Lower bounds from smaller clusters, for π⁺ μ⁺ e⁻ e⁻

Four point charges move in continuous three-dimensional space, with H = Σ pᵢ²/2mᵢ + Σᵢ<ⱼ qᵢqⱼ/rᵢⱼ and ħ = 1. Particles 1 to 4 are π⁺, μ⁺, e⁻, e⁻, with charges +1, +1, −1, −1 and masses 273.13, 206.77, 1, 1 in electron masses, so that energies are in hartree. Only Coulomb forces act, and nothing decays. E is the bottom of the spectrum, at zero total momentum, with identical particles symmetric in space. Labels such as 13 name groups of particles. Bound E by splitting H.

Bounds are rounded outwards (lower ones down, upper ones up). Gaps, and percentages of them, come from the printed numbers.

If H is split into pieces, E is at least the sum of their ground energies. An attraction −g/r with kinetic energy νk²/2, where the momentum k is conjugate to the separation, has the ground energy −g²/(2ν). An isolated pair has ν = 1/mᵢ + 1/mⱼ:
attracting pairs | g | ν | energy alone
13, 14 | 1 | 1/273.13 + 1 | −0.4982
23, 24 | 1 | 1/206.77 + 1 | −0.4976

Drop the repulsions (12, 34) and divide each particle's kinetic energy equally among its attractions. Rounded down, the pairs get ν₁₃ = ν₁₄ = 0.5018; ν₂₃ = ν₂₄ = 0.5024, so E ≥ −½[2 × 1/0.5018 + 2 × 1/0.5024] ≥ −3.9833. Tuning the shares was found to gain under 1%.

At zero total momentum p₁ can be eliminated, and any combination Σcₙpₙ with cⱼ − cᵢ = 1 (and c₁ = 0) is conjugate to the separation of i and j. A semidefinite program picks
k₁₃ = 0.06p₂ + p₃ + 0.03p₄, ν₁₃ = 0.531
k₁₄ = 0.06p₂ + 0.03p₃ + p₄, ν₁₄ = 0.531
k₂₃ = −0.06p₂ + 0.94p₃ − 0.03p₄, ν₂₃ = 0.531
k₂₄ = −0.06p₂ − 0.03p₃ + 0.94p₄, ν₂₄ = 0.531
To four decimals, Σνk² is 0.0076p₂² + 1.0011p₃² + 1.0011p₄² + 0.0076p₂·p₃ + 0.0076p₂·p₄ + 0.0038p₃·p₄, and twice the kinetic energy is 0.0085p₂² + 1.0037p₃² + 1.0037p₄² + 0.0073p₂·p₃ + 0.0073p₂·p₄ + 0.0073p₃·p₄. Unrounded, the latter minus the former is positive semidefinite. So E ≥ −½[4 × 1/0.531] ≥ −3.7665.

A triple can also keep part of a repulsion. Each takes a positive part of the kinetic form, which fixes its three ν (rounded here, with their shares of the isolated values; the rest of each is spent in triples that lack that pair). Its energy is at least inf (hφ)/φ for its Hamiltonian h and any φ > 0 (Barta). Here log φ is a polynomial of 255 terms in compactified distances, and Bernstein expansions verify the infimum. With optimized shares:
134: potential −0.46/r₁₃ − 0.46/r₁₄ + 0.5/r₃₄, with ν₁₃ = 0.2746 (27%), ν₁₄ = 0.2746 (27%), ν₃₄ = 0.4634 (23%). Its pair 13 alone would have −0.3853, and the triple is above −0.38967.
234: potential −0.46/r₂₃ − 0.46/r₂₄ + 0.5/r₃₄, with ν₂₃ = 0.2746 (27%), ν₂₄ = 0.2746 (27%), ν₃₄ = 0.4452 (22%). Its pair 23 alone would have −0.3853, and the triple is above −0.38966.
123 (and likewise 124): potential −0.54/r₁₃ − 0.54/r₂₃ + 0.5/r₁₂, with ν₁₃ = 0.5024 (50%), ν₂₃ = 0.5022 (50%), ν₁₂ < 0.0001. Its pair 23 alone would have −0.2903, and the triple is above −0.37363.
So E ≥ −0.38967 − 0.38966 − 2 × 0.37363 ≥ −1.5266.

Alternatively, keep all six forces. At each distance R of its nuclei, a hydrogen molecule's electrons lie above the clamped curve W(R), which includes 1/R and is bounded below separately. Let −ε(s) be the resulting lower bound on the nuclear motion sk²/2 + W, so that ε(0) = 1.1746. Let 3 and 4 play the molecule's electrons, with an inverse mass of at least a = 1, and keep only the relative motion of 1 and 2, whose inverse masses, rounded down, add up to ν = 0.008497. Scaling gives s = ν/a ≥ 0.0084, and E ≥ −ε/a = −1.1477/1 ≥ −1.1477.

From above, 200 correlated Gaussians give E ≤ −1.1432, in ball arithmetic. Relative to that energy:
pieces | E ≥ | gap | seconds
pairs, equal shares | −3.9833 | 248% | –
pairs, mixed momenta | −3.7665 | 229% | 0.04
triples | −1.5266 | 34% | 90
one hydrogen molecule | −1.1477 | 0.39% | –
Thus −1.1477 ≤ E ≤ −1.1432, from the row for one hydrogen molecule. Triples close 85% of the gap that pairs leave.

The rest is uncertified. The triples' own trial energies add up to −1.5055, so up to about 5.5% of their gap comes from bounding them, and the rest from the splitting. In the Gaussian state the repulsion is 0.674 (12) and 0.564 (34), or 47% of the pairs' gap of 2.6233. Each triple's mean in that state exceeds its bound. The last column is the loss, relative to |E|, of the best splitting without that triple and its copies.
triple | mean | excess, over all copies | loss without it
134 | −0.23859 | 0.15108 | 19%
234 | −0.23786 | 0.15180 | 19%
123 (×2) | −0.33340 | 0.08046 | 105%

The relaxations' optimal ⟨1/r⟩, beside the Gaussian state's:
pairs | coupling | pairs' optimum | triples' optimum | Gaussians
12 | +1 | dropped | 0.56 | 0.674
13, 14 | −1 | 1.88 | 0.94 | 0.882
23, 24 | −1 | 1.88 | 0.94 | 0.881
34 | +1 | dropped | 0.19 | 0.564